The anatomy of a DQG certificate for nitrosomethane (CH₃NO), (8e, 7o)

The model geometry is Cs, with these bond lengths in Å: C–N 1.44; N–O 1.21; C–H1, C–H2 1.09; C–H3 1.09. Angles: O–N–C 117°, H3–C–N 114°, H1–C–N 107°. Dihedrals: H1–C–N–O −123°, H3–C–N–O 0°. H is the Coulomb Hamiltonian of 8 electrons in the 7 natural orbitals of a ¹A′ CASSCF/cc-pVDZ solution, with 8 inner orbitals (7 a′, 1 a″) kept full. This finite model is defined by its integrals in double precision, and its lower bounds say nothing about the continuum.

Orbitals (Cs labels; main atomic weights):
1 (a′): mixed; N 2s 43%, O 2p 30%
2 (a′): σ(C–H3); C 2p 38%, H3 1s 35%
3 (a′): σ(C–N); N 2p 45%, C 2p 39%
4 (a″): π(N–O); O 2p 58%, N 2p 41%
5 (a″): π*(N–O); N 2p 56%, O 2p 41%
6 (a′): σ*(C–N); C 2p 32%, N 2p 27%, C 2s 20%
7 (a′): σ*(C–H3); H3 1s 48%, C 2p 38%

The determinant Φ with occupations |2222000⟩ lies at −168.8388 hartree. E is H's lowest singlet eigenvalue, in millihartree (mEh) from there, and −E will be called the correlation energy. Which spin and symmetry blocks of the D, Q and G conditions carry the lower bound, and which squares hold its slack?

Energy bounds are rounded outwards (lower ones down, upper ones up). The gaps and percentages that follow come from the printed numbers, except the channels' shares in Φ and Ψ, which are rounded to add up to 100%.

⟨H⟩ is linear in the one- and two-electron density matrices (the moments), so its minimum under conditions that every state obeys is a lower bound, here certified in interval arithmetic. The minimizing moments are called the optimum. With annihilators a, occupations n = a†a and their total N, ⟨B†B⟩ ≥ 0 for any linear combination B of monomials aa (D), a†a† (Q) or a†a (G). For aaa (T1) or a†aa (T2), the three-electron terms cancel in ⟨B†B + BB†⟩ ≥ 0. T2′ is ⟨B†B + CC†⟩ ≥ 0, where C is of type a†aa and B adds single annihilators to it. The moments are spin-invariant, and obey the sum rules ⟨X(N − 8)⟩ = ⟨XS_z⟩ = 0 for X = 1 or a†a. So the 8 electrons form 10 singlet and 18 triplet pairs, and the 6 holes 6 and 9. The singlet operators are P(p,q) = (a_p↑a_q↓ + a_q↑a_p↓)/√2, P(p,p) = a_p↑a_p↓ and C(p,q) = (a†_p↑a_q↑ + a†_p↓a_q↓)/√2, and the triplets are represented by R(p,q) = a_p↑a_q↑ and M(p,q) = a†_p↑a_q↓. Each condition thus splits into a singlet and a triplet channel, which are matrices with a row for each operator.

Full CI (260 ¹A′ functions) gives a state Ψ with the leading weights |2222000⟩ 0.923, |2220200⟩ 0.052, |2202020⟩ 0.0056, |2022002⟩ 0.0033, |0222200⟩ 0.0030, |2112002⟩ 0.0022 and occupations 1.992, 1.983, 1.977, 1.890, 0.116, 0.023, 0.018. Ψ proves E ≤ −93.4945 and is numerically exact, so a lower bound's gap to that is its own slack. DQG gives E ≥ −98.68 in 0.2 s, a gap of 5.1855 mEh, or 5.5% of the correlation energy.

The multipliers found write H − L = Σ w B†B, with L the bound and w ≥ 0 in mEh, up to the sum rules and the spin average. So in Φ the squares add up to −L = 98.68 mEh. These are the largest, with the leading terms of each normalized B (all such details are uncertified).
block | terms of B that annihilate Φ | its other terms | w | ⟨B†B⟩ in Φ | product
G singlet A′ | 0.64 C(4,5) − 0.27 C(3,6) − 0.23 C(5,5) + … | −0.24 C(4,4) + 0.21 C(3,3) + 0.19 C(2,2) + 0.17 C(5,4) − 0.16 C(1,1) + … | 787 | 0.033 | 26.0
G singlet A′ | 0.69 C(2,7) + 0.39 C(3,7) − 0.38 C(2,6) + … | 0.18 C(3,3) − 0.09 C(4,4) + 0.07 C(7,2) − 0.06 C(2,2) + 0.05 C(5,4) + … | 1073 | 0.013 | 13.9
G singlet A′ | 0.58 C(3,6) + 0.42 C(7,7) + 0.30 C(2,3) + … | 0.36 C(2,2) − 0.15 C(1,1) − 0.15 C(4,4) − 0.06 C(3,3) + 0.06 C(6,3) + … | 1452 | 0.0065 | 9.44
Q singlet A′ | 0.85 P†(1,1) + 0.35 P†(4,4) + 0.24 P†(3,3) + … | 0.15 P†(5,5) + 0.05 P†(6,6) + … | 372 | 0.024 | 8.93
That is 59% of the sum.

In Ψ they add up to the gap, and the bound would be exact if every B annihilated Ψ. These are the largest there.
block | terms of B that annihilate Φ | its other terms | w | ⟨B†B⟩ in Ψ | product
G singlet A″ | 0.56 C(1,4) − 0.51 C(5,6) − 0.51 C(3,4) + … | none above 0.01 | 176 | 0.0049 | 0.862
G singlet A′ | 0.64 C(4,5) − 0.27 C(3,6) − 0.23 C(5,5) + … | −0.24 C(4,4) + 0.21 C(3,3) + 0.19 C(2,2) + 0.17 C(5,4) − 0.16 C(1,1) + … | 787 | 0.00066 | 0.519
G singlet A′ | 0.58 C(3,6) + 0.42 C(7,7) + 0.30 C(2,3) + … | 0.36 C(2,2) − 0.15 C(1,1) − 0.15 C(4,4) − 0.06 C(3,3) + 0.06 C(6,3) + … | 1452 | 0.00026 | 0.378
G triplet A′ | 0.42 M(2,2) + 0.39 M(7,7) + 0.34 M(2,3) + … | −0.03 M(5,4) − 0.02 M(7,2) + 0.02 M(6,3) | 629 | 0.00058 | 0.365
That is 41% of the sum.

Each channel's share of those two sums, over all its squares before rounding, and the bound without it:
channel | rows | in Φ | in Ψ | E ≥ without it | factor on the gap
D singlet | 28 | 5% | 4% | −100.33 | ×1.32
D triplet | 21 | < 1% | < 1% | −98.68 | ×1.00
Q singlet | 28 | 18% | 9% | −104.39 | ×2.10
Q triplet | 21 | < 1% | 10% | −99.66 | ×1.19
G singlet | 49 | 58% | 58% | −230.1 | ×26.3
G triplet | 49 | 19% | 19% | −104.52 | ×2.13

Without the G singlet, the optimum violates G, for example on orbitals 3 [σ(C–N)], 5 [π*(N–O)], 6 [σ*(C–N)] and 7 [σ*(C–H3)]. Take B₁ = n₅↓, B₂ = n₇↑ and B₃ = a†₃↑a₆↑.
rounded mean of | Ψ | optimum
B₁†B₁ = n₅↓ | 0.058 | 0.167
B₂†B₂ = n₇↑ | 0.009 | 0.116
B₃†B₃ = (1−n₃↑)n₆↑ = n₆↑ − n₃↑n₆↑ | 0.008 | 0.060
B₁†B₂ = n₅↓n₇↑ | 0.001 | 0.114
B₁†B₃ = n₅↓a†₃↑a₆↑ | 0.001 | 0.047
B₂†B₃ = n₇↑a†₃↑a₆↑ | 0.000 | −0.053
For B = B₁ − B₂ − B₃, the last column gives ⟨B†B⟩ = 0.167 + 0.116 + 0.060 − 2×0.114 − 2×0.047 − 2×0.053 = −0.085, against 0.071 in Ψ.

Without the G triplet, the optimum violates G, for example on orbitals 3 [σ(C–N)], 4 [π(N–O)], 5 [π*(N–O)] and 6 [σ*(C–N)]. Take B₁ = a†₅↑a₄↓, B₂ = a†₄↑a₅↓ and B₃ = a†₃↑a₆↓.
rounded mean of | Ψ | optimum
B₁†B₁ = n₄↓(1−n₅↑) = n₄↓ − n₄↓n₅↑ | 0.9408 | 0.9375
B₂†B₂ = (1−n₄↑)n₅↓ = n₅↓ − n₄↑n₅↓ | 0.0538 | 0.0536
B₃†B₃ = (1−n₃↑)n₆↓ = n₆↓ − n₃↑n₆↓ | 0.0078 | 0.0088
B₁†B₂ = a†₄↓a₅↑a†₄↑a₅↓ = −a†₄↑a†₄↓a₅↓a₅↑ | 0.2242 | 0.2231
B₁†B₃ = a†₄↓a₅↑a†₃↑a₆↓ = −a†₃↑a†₄↓a₆↓a₅↑ | −0.0129 | −0.0442
B₂†B₃ = a†₅↓a₄↑a†₃↑a₆↓ = −a†₃↑a†₅↓a₆↓a₄↑ | −0.0042 | −0.0029
For B = B₁ − 4B₂ + 3B₃, the last column gives ⟨B†B⟩ = 0.9375 + 16×0.0536 + 9×0.0088 − 8×0.2231 − 6×0.0442 + 24×0.0029 = −0.1061, against 0.1016 in Ψ.

Without the Q singlet, the optimum violates Q, for example on orbitals 1 [mixed], 4 [π(N–O)] and 5 [π*(N–O)]. Take B₁ = a†₅↑a†₅↓, B₂ = a†₄↑a†₄↓ and B₃ = a†₁↑a†₁↓.
rounded mean of | Ψ | optimum
B₁†B₁ = (1−n₅↑)(1−n₅↓) = 1 − n₅↑ − n₅↓ + n₅↑n₅↓ | 0.941 | 0.930
B₂†B₂ = (1−n₄↑)(1−n₄↓) = 1 − n₄↑ − n₄↓ + n₄↑n₄↓ | 0.054 | 0.049
B₃†B₃ = (1−n₁↑)(1−n₁↓) = 1 − n₁↑ − n₁↓ + n₁↑n₁↓ | 0.003 | 0.002
B₁†B₂ = a₅↓a₅↑a†₄↑a†₄↓ = a†₄↑a†₄↓a₅↓a₅↑ | −0.224 | −0.231
B₁†B₃ = a₅↓a₅↑a†₁↑a†₁↓ = a†₁↑a†₁↓a₅↓a₅↑ | −0.054 | −0.083
B₂†B₃ = a₄↓a₄↑a†₁↑a†₁↓ = a†₁↑a†₁↓a₄↓a₄↑ | 0.013 | −0.014
For B = B₁ + 2B₂ + 2B₃, the last column gives ⟨B†B⟩ = 0.930 + 4×0.049 + 4×0.002 − 4×0.231 − 4×0.083 − 8×0.014 = −0.234, against 0.161 in Ψ.

Without the D singlet, the optimum violates D, for example on orbitals 4 [π(N–O)], 5 [π*(N–O)] and 7 [σ*(C–H3)]. Take B₁ = a₄↓a₄↑, B₂ = a₅↓a₅↑ and B₃ = a₇↓a₇↑.
rounded mean of | Ψ | optimum
B₁†B₁ = n₄↑n₄↓ | 0.944 | 0.943
B₂†B₂ = n₅↑n₅↓ | 0.057 | 0.058
B₃†B₃ = n₇↑n₇↓ | 0.007 | 0.005
B₁†B₂ = a†₄↑a†₄↓a₅↓a₅↑ | −0.224 | −0.225
B₁†B₃ = a†₄↑a†₄↓a₇↓a₇↑ | 0.000 | −0.001
B₂†B₃ = a†₅↑a†₅↓a₇↓a₇↑ | 0.000 | −0.012
For B = B₁ + 4B₂ + 4B₃, the last column gives ⟨B†B⟩ = 0.943 + 16×0.058 + 16×0.005 − 8×0.225 − 8×0.001 − 32×0.012 = −0.241, against 0.176 in Ψ.

Without the Q triplet, the optimum violates Q, for example on orbitals 4 [π(N–O)] and 5 [π*(N–O)]. For B = a†₄↑a†₅↑, B†B = (1−n₄↑)(1−n₅↑) = 1 − n₄↑ − n₅↑ + n₄↑n₅↑ has the mean 0.0003 in Ψ, but −0.0004 in that optimum.

Dropping a single symmetry block of G gives these lower bounds, and factors on the gap.
symmetry | rows | singlet | triplet
A′ | 29 | −228.0 (×25.9) | −104.12 (×2.05)
A″ | 20 | −99.80 (×1.22) | −98.77 (×1.02)

Adding three-index channels to DQG, one at a time:
added | rows | E ≥ | gap closed | seconds
T1 doublet | 112 | −95.51 | 61% | 0.4
T1 quartet | 35 | −98.12 | 11% | 0.2
T2′ doublet | 350 | −93.5848 | 98% | 2.3
T2′ quartet | 147 | −94.935 | 72% | 0.6
all four | 644 | −93.5839 | 98% | 3.2